Choosing moments to bound the energy of a seven-site cluster with 10 bonds in the Hubbard model

The seven sites have one orbital each, and the 10 bonds are 1–2–…–7, 1–3, 1–5, 1–7 and 3–6. The Hamiltonian is H = −t Σ hᵢⱼ + U Σ nᵢ↑nᵢ↓, where hᵢⱼ = Σσ (c†ᵢσ cⱼσ + h.c.) hops along a bond. Here t = 1 and U = 3, so energies are in units of t.

E₀ is the lowest energy of this finite lattice model with four electrons. Which of 11 families of constraints raise a lower bound on it most cheaply?

Bounds are rounded outwards (lower ones down, upper ones up), and in the table of candidates, shares between 1.5% and 2% are rounded down. Unless stated otherwise, gaps and percentages come from the printed numbers.

The one-electron levels are −3.030, −0.865, −0.732, 0, 0.579, 1.316 and 2.732, so four free electrons close a shell below a gap of 0.133, at a total of −7.79. With the interaction, the best determinant found, with Sᶻ = 1, gives E₀ ≤ −6.4940, and a Lanczos vector of spin 1 over 441 determinants gives E₀ ≤ −6.7672. Their difference, 0.2732, serves as the correlation energy.

A ground state makes the matrix ⟨A†B⟩ positive semidefinite for A, B in any list of operators, and has ⟨A†(Σnᵢ − 4)⟩ = 0, so the least ⟨H⟩ under these conditions is a lower bound. The first list has 1, cᵢσ, nᵢ, nᵢ↑nᵢ↓, cᵢ↑cᵢ↓, the spins Sᵢ and their adjoints. Averaging over spin rotations and the symmetry (1↔3, 4↔7, 5↔6) leaves 89 unknown moments, and the bound is −7.7914, which up to rounding is no better than dropping the interaction. No state has the optimal moments found. They make site 2 empty, single and double with probabilities p₀ = 0.044, p₁ = 0.956 and p₂ = 0.000, for which Cauchy–Schwarz limits √(⟨h₁₂⟩² + ⟨h₂₃⟩²) to √(8p₁)(√p₀ + √p₂) = 0.58, yet they have √(1.261² + 1.261²) = 1.78.

At site 5 the equations of motion are
  [c₅↑, H] = −c₁↑ − c₄↑ − c₆↑ + 3n₅↓c₅↑,
  [n₅↓c₅↑, H] = 3n₅↓c₅↑ − (n₅↓c₁↑ − S⁻₅c₁↓ + c†₁↓c₅↑c₅↓) − (n₅↓c₄↑ − S⁻₅c₄↓ + c†₄↓c₅↑c₅↓) − (n₅↓c₆↑ − S⁻₅c₆↓ + c†₆↓c₅↑c₅↓).
They suggest some of these 11 candidates, each taken together with adjoints, spin-rotated images and i ↔ j:
- Hubbard operators: nᵢ↓cᵢ↑ on the 7 sites
- bond hops: c†ᵢσ cⱼσ′ on the 10 bonds
- bond pairs: cᵢσ cⱼσ′ on the 10 bonds
- spin-dressed electrons: Sᶻᵢcⱼ↑ + S⁻ᵢcⱼ↓ on the 10 bonds
- charge-dressed electrons: nᵢcⱼ↑ on the 10 bonds
- spin twists: Sᵢ×Sⱼ on the 10 bonds
- spin-dressed Hubbard operators: Sᶻᵢ(nⱼ↓ − ½)cⱼ↑ + S⁻ᵢ(nⱼ↑ − ½)cⱼ↓ on the 10 bonds
- distant spin dressings: Sᶻᵢcₖ↑ + S⁻ᵢcₖ↓ on the 10 pairs i, k two bonds apart
- distant pairs: cᵢσ cₖσ′ on the 10 pairs i, k two bonds apart
- two-site density matrices: ρ ⪰ 0 on the 10 bonds
- three-site density matrices: ρ ⪰ 0 on the 19 connected triples

Each round tries every candidate left. The table gives the share of the remaining gap that it closes, and in brackets the moments that it adds. Of those that close at least 2% and a third of the round's largest share, the best per added moment is kept. A row ends when its family is kept. We stop after six rounds. Figures for sets whose bounds aren't printed use unrounded values.

candidate | round 1 | round 2 | round 3 | round 4 | round 5 | round 6
Hubbard operators | 44% (33)
bond hops | 32% (167) | 24% (157) | 6% (126) | 2% (98) | 5% (98) | 6% (58)
bond pairs | 11% (86) | 1% (76) | 0.3% (65) | 0% (65) | 0% (65) | 1% (34)
spin-dressed electrons | 0% (150) | 62% (181)
charge-dressed electrons | 8% (144) | 34% (175) | 25% (268) | 17% (326) | 17% (442) | 26% (326)
spin twists | 0% (25) | 0% (25) | <0.1% (25) | 0% (25) | 0% (14) | 0% (14)
spin-dressed Hubbard operators | 0% (186) | 34% (181) | 24% (241) | 20% (382)
distant spin dressings | 0% (151) | 56% (174) | 61% (272)
distant pairs | 1.8% (85) | 1.9% (75) | 7% (75) | 0% (64) | 0% (64) | <0.1% (55)
two-site density matrices | 17% (16) | 12% (0) | 3% (0) | 0.4% (0) | 1% (0) | 0% (0)
three-site density matrices | 47% (685) | 59% (654) | 38% (546) | 21% (510) | 25% (402)

round | added | moments | largest block | seconds for the kept set | E₀ ≥ | gap/correlation energy
1 | Hubbard operators | 122 | 8 | 0.05 | −7.3410 | 210%
2 | spin-dressed electrons | 303 | 18 | 0.2 | −6.9849 | 80%
3 | distant spin dressings | 575 | 28 | 0.4 | −6.8530 | 31%
4 | spin-dressed Hubbard operators | 957 | 38 | 1.3 | −6.8361 | 25%
5 | three-site density matrices | 1359 | 38 | 2.2 | −6.8189 | 19%
6 | charge-dressed electrons | 1685 | 48 | 4.0 | −6.8053 | 14%

The spin-dressed electrons work together with the Hubbard operators: they raise the bound by under 0.001 in round 1, but by 0.3561 in round 2. Once the spin-dressed electrons are in, the gain from three-site density matrices falls from 0.340 to 0.083. Leaving one family out of the final set multiplies its gap by 6.8 (Hubbard operators), 2.4 (spin-dressed electrons), 2.6 (distant spin dressings), 1.41 (spin-dressed Hubbard operators), 1.50 (three-site density matrices) and 1.36 (charge-dressed electrons).

Here are some uncertified moments of the optima found, beside the symmetry-averaged trial state's. Spin correlations are left out where the energy needn't fix them yet.

moment | round 1 | round 2 | round 6 | trial state
⟨n₁⟩ | 0.560 | 0.565 | 0.559 | 0.557
⟨n₂⟩ | 0.602 | 0.603 | 0.611 | 0.622
⟨n₄⟩ | 0.597 | 0.594 | 0.608 | 0.607
⟨n₅⟩ | 0.542 | 0.539 | 0.528 | 0.525
⟨n₁↑n₁↓⟩ | 0.022 | 0.035 | 0.041 | 0.044
⟨n₂↑n₂↓⟩ | 0.008 | 0.020 | 0.024 | 0.026
⟨n₄↑n₄↓⟩ | 0.007 | 0.013 | 0.018 | 0.020
⟨n₅↑n₅↓⟩ | 0.011 | 0.021 | 0.026 | 0.028
⟨h₁₂⟩ | 0.930 | 0.899 | 0.886 | 0.895
⟨h₁₃⟩ | 0.900 | 0.889 | 0.900 | 0.925
⟨h₁₅⟩ | 0.353 | 0.405 | 0.413 | 0.410
⟨h₁₇⟩ | 0.713 | 0.688 | 0.674 | 0.653
⟨h₄₅⟩ | 0.909 | 0.877 | 0.873 | 0.884
⟨S₁·S₂⟩ | – | −0.074 | −0.084 | −0.086
⟨S₁·S₃⟩ | – | −0.112 | −0.109 | −0.109
⟨S₁·S₅⟩ | – | −0.009 | −0.005 | −0.003
⟨S₁·S₇⟩ | – | −0.039 | −0.045 | −0.039

The mean occupations per one-electron orbital, each rounded on its own, are:

level | round 1 | round 2 | round 6 | trial state
−3.030 | 1.973 | 1.948 | 1.935 | 1.941
−0.865 | 1.062 | 1.012 | 0.981 | 0.988
−0.732 | 0.964 | 0.963 | 1.000 | 0.992
0.000 | 0.0003 | 0.057 | 0.042 | 0.030
0.579 | 0.0001 | 0.007 | 0.018 | 0.021
1.316 | 0.001 | 0.011 | 0.016 | 0.018
2.732 | 0.000 | 0.003 | 0.009 | 0.011

With the multipliers checked in interval arithmetic, the families kept give −6.8053 ≤ E₀ ≤ −6.7672. For other values of U, here is the bracket with the first list and Hubbard operators, and the share of it that one more family closes.

U | −8 | −2 | 1 | 2 | 4 | 8 | 16
E₀ ≤ | −18.478 | −9.560 | −7.294 | −7.002 | −6.578 | −6.107 | −5.728
E₀ ≥ | −19.102 | −9.971 | −7.542 | −7.433 | −7.260 | −7.031 | −6.812
bond hops | 0% | 0.3% | 25% | 25% | 23% | 22% | 22%
bond pairs | 0% | 0% | 0% | 0.4% | 1% | 1% | 1%
spin-dressed electrons | 13% | 25% | 64% | 63% | 61% | 59% | 58%
charge-dressed electrons | 36% | 32% | 36% | 35% | 33% | 33% | 34%
spin twists | 0% | 0% | 0% | 0% | 0% | 0% | 0%
spin-dressed Hubbard operators | 4% | 7% | 33% | 34% | 35% | 39% | 45%
distant spin dressings | 11% | 27% | 62% | 60% | 52% | 39% | 27%
distant pairs | 0% | 0% | 0.4% | 2% | 2% | 1% | 0.2%
two-site density matrices | 2% | 4% | 8% | 11% | 12% | 11% | 9%
three-site density matrices | 43% | 34% | 62% | 61% | 58% | 55% | 53%